Counting the levels of AlHe¹⁴⁺ under −50/9 at R = 3

An electron in ℝ³ has H = −½Δ − 13/r_A − 2/r_B in atomic units, with A and B fixed 3 apart. How many states, not counting spin, lie below E = −50/9?

Intervals for energies are rounded outwards (lower ends down, upper ends up). The percentage comes from the printed numbers.

The united atom, of charge 15, has n < 9/2 there, or 1 + 4 + 9 + 16 = 30 states. The classical phase space holds 24.7. None of this is a proof.

With ξ = (r_A+r_B)/3, η = (r_B−r_A)/3 and axial angular momentum ±m, 2r_Ar_B(H + 50/9) splits into
X = −∂(ξ²−1)∂ + m²/(ξ²−1) + 25(ξ²−1) − 45ξ and Y = −∂(1−η²)∂ + m²/(1−η²) + 25(1−η²) − 33η.
Its positive prefactor keeps the number of negative directions, so each pair of eigenvalues with αᵢ + βⱼ < 0 is one level under −50/9, whose united-atom name has l = j+m and n = i+l+1. On Laguerre and Legendre series X and Y are diagonal plus squares. Dropping all squares gives αᵢ ≥ 10(2i+m+1) − m²/4 − 60.75 and βⱼ ≥ l(l+1) − 33. Keeping the squares among the first N and L coefficients raises these floors, and setting the other coefficients to zero gives ceilings. That brackets the number of levels at each m:
N | L | m=0 | m=1 | m=2 | m=3 | m≥4 | states | time
0 | 0 | 0–31 | 0–22 | 0–14 | 0–8 | 0–5 | 0–129 | 1 ms
2 | 3 | 4–25 | 3–16 | 1–8 | 0–3 | 0–1 | 12–81 | 6 ms
3 | 5 | 7–19 | 4–9 | 3–4 | 1 | 0 | 23–47 | 7 ms
4 | 7 | 10–14 | 6 | 3 | 1 | 0 | 30–34 | 9 ms
5 | 9 | 11 | 6 | 3 | 1 | 0 | 31 | 10 ms

Here are the eigenvalues, each certified to a unit in its last place, and the last β with which each α has a negative sum. All of them grow with m, so the first empty m ends the list.
m = 0: α = −39.3, −24.0, −4.1, 19.2, 45.4, …; β = −20.9, 1.8, 20.8, 34.1, 38.4, 46.8, …. −39.3 pairs up to 38.4 (1sσ to 5gσ); −24.0 pairs up to 20.8 (2sσ to 4dσ); −4.1 pairs up to 1.8 (3sσ, 4pσ); 19.2 pairs up to −20.9 (4sσ).
m = 1: α = −33.0, −15.0, 6.7, 31.5, …; β = −8.7, 12.3, 29.2, 39.5, …. −33.0 pairs up to 29.2 (2pπ to 4fπ); −15.0 pairs up to 12.3 (3pπ, 4dπ); 6.7 pairs up to −8.7 (4pπ).
m = 2: α = −26.3, −6.1, 17.4, …; β = 3.8, 23.1, 37.8, …. −26.3 pairs up to 23.1 (3dδ, 4fδ); −6.1 pairs up to 3.8 (4dδ).
m = 3: α = −19.3, 2.8, …; β = 16.6, 34.3, …. −19.3 pairs up to 16.6 (4fφ).
m = 4: α = −12.1, …; β = 29.8, …. No sum is negative.
That makes exactly 11 + 2×(6 + 3 + 1) = 31 states.

Compared with the united atom, 5gσ has sunk below −50/9. As 31 > 30, merging the nuclei, which does bound the ground state from below, fails for excited ones. The last level in is 4sσ, in [−5.74, −5.73], and the first out is 5gπ, in [−4.54, −4.53]. Phase space was 20% too low.

At R = 1.5, X's last terms become 6.25(ξ²−1) − 22.5ξ, and Y's 6.25(1−η²) − 16.5η.
m = 0: α = −23.2, −16.3, −6.0, 7.3, 22.9, …; β = −9.6, 3.1, 12.5, 18.1, 24.8, …. −23.2 pairs up to 18.1 (1sσ to 4fσ); −16.3 pairs up to 12.5 (2sσ to 4dσ); −6.0 pairs up to 3.1 (3sσ, 4pσ); 7.3 pairs up to −9.6 (4sσ).
m = 1: α = −21.7, −12.2, −0.2, 14.4, …; β = −2.4, 8.9, 17.2, 24.7, …. −21.7 pairs up to 17.2 (2pπ to 4fπ); −12.2 pairs up to 8.9 (3pπ, 4dπ); −0.2 pairs up to −2.4 (4pπ).
m = 2: α = −19.6, −8.2, 5.4, …; β = 5.2, 15.6, 24.5, …. −19.6 pairs up to 15.6 (3dδ, 4fδ); −8.2 pairs up to 5.2 (4dδ).
m = 3: α = −17.1, −4.1, …; β = 13.5, 23.9, …. −17.1 pairs up to 13.5 (4fφ).
m = 4: α = −14.4, …; β = 23.0, …. No sum is negative.
That makes exactly 10 + 2×(6 + 3 + 1) = 30 states. From R = 3, the list loses 5gσ.

At R = 6, X's last terms become 100(ξ²−1) − 90ξ, and Y's 100(1−η²) − 66η.
m = 0: α = −73.85, −38.79, 0.67, 43.88, …; β = −43.82, −1.15, 37.65, 71.86, 81.04, …. −73.85 pairs up to 71.86 (1sσ to 4fσ); −38.79 pairs up to 37.65 (2sσ to 4dσ); 0.67 pairs up to −1.15 (3sσ, 4pσ).
m = 1: α = −57.47, −20.08, 21.35, 66.30, …; β = −21.55, 19.28, 55.94, 87.43, …. −57.47 pairs up to 55.94 (2pπ to 4fπ); −20.08 pairs up to 19.28 (3pπ, 4dπ); 21.35 pairs up to −21.55 (4pπ).
m = 2: α = −40.9, −1.3, 42.0, …; β = 0.8, 39.8, 74.1, …. −40.9 pairs up to 39.8 (3dδ, 4fδ); −1.3 pairs up to 0.8 (4dδ).
m = 3: α = −24.2, 17.4, …; β = 23.4, 60.3, …. −24.2 pairs up to 23.4 (4fφ).
m = 4: α = −7.3, …; β = 46.1, …. No sum is negative.
That makes exactly 9 + 2×(6 + 3 + 1) = 29 states. From R = 3, the list loses 4sσ and 5gσ.